Gap of an XYZ ferromagnet at its factorizing field on the body-centred cubic lattice

Spins ½ sit on the body-centred cubic lattice (each site has 8 neighbours). H sums a term h over the bonds: P + (3/2)Q, where P projects on |↑↑⟩ − 2|↓↓⟩ and Q on the singlet. Bound the least nonzero level Δ in the limit of large tori.

All bounds are rounded outwards (lower ones down, upper ones up). The percentage width comes from the printed bounds.

In Pauli matrices, h = 5/8 − (23/40)XX′ − (7/40)YY′ − (1/8)ZZ′ − (3/20)(Z + Z′). The two uniform products of |↑⟩ ± (√2/2)|↓⟩ have zero energy, and overlap by 1/3 per site.

Upper bounds. Call one ground state's spin 0 and the orthogonal spin 1. Then h gives 01 the energy 23/20 and 11 the energy 1/5, with amplitude −7/20 for 01 ↔ 10 and −√2/5 for 01 ↔ 11. Waves of a few flips become orthogonal to both ground states on large tori. One flip spread evenly over all sites costs 8 × 4/5 = 32/5. The normalized uniform waves of one flip and two on bonds have the matrix [[32/5,−4√2/5], [−4√2/5,163/10]], whose lowest level gives Δ ≤ 6.28. Bloch waves of all configurations within 1, 2 moves of one flip (5, 46 per cell, 0.06 s) give 6.28, 6.26, and 98.4% of the best one's weight is on single flips. Allowing up to 4 moves gains nothing in the first 3 digits.

Lower bounds come from H² ≥ γH. In H², products of disjoint bonds are ≥ 0, and adjacent ones obey {h,h′} ≥ −c(h + h′), with c set by the worse parity sector of three spins:
on ↓↑↑, ↑↓↑, ↑↑↓, ↓↓↓: h + h′ = [[19,−15,0,−8], [−15,30,−15,0], [0,−15,19,−8], [−8,0,−8,32]]/20, {h,h′} = [[120,−285,289,−248], [−285,450,−285,240], [289,−285,120,−248], [−248,240,−248,512]]/400, c = 169/380
Also h ≤ h² ≤ (3/2)h. So each bond is left with γ = 1 − 14 × 169/380 ≈ −5.2, which proves nothing.

Knabe's argument squares the star of bonds at each site, which counts each adjacent pair once and each h² twice. The star of 8 has gap ≥ 0.997. Then each bond is left with γ = 0.997 + 0.997 − 3/2, and Δ ≥ 0.494.
The squares of bonds have gap ≥ 1.212 (a root of 50x³ − 475x² + 1314x − 984). Square each instead, with weight 1/3 so that no product is overcounted, correct the count of h², and pay c for the adjacent pairs left over. Then each bond is left with γ = 4 × 1.212 − 9/2 − 6 × 169/380 ≈ −2.3, which proves nothing.

A semidefinite program instead splits H² − γH, sharing out its nearby products and each P and Q among clusters so that every cluster's operator is ≥ 0:
clusters added | shapes so far | unknown weights | Δ ≥ | seconds
three connected sites | 3 | 6 | fails (≈ −4.8) | 0.01
a site with its neighbours and all their mutual bonds | 4 | 11 | 0.843 | 2
loops of 4 sites | 6 | 20 | 2.79 | 3
all connected sets of 4 | 16 | 89 | 2.80 | 3
all connected sets of 5 | 77 | 809 | 4.38 | 6
two loops with a common bond, up to 7 sites | 82 | 924 | 5.54 | 8
Without the products of disjoint bonds, the last row would give 0.845.

So 5.54 ≤ Δ ≤ 6.26, a width of 12% of the upper bound.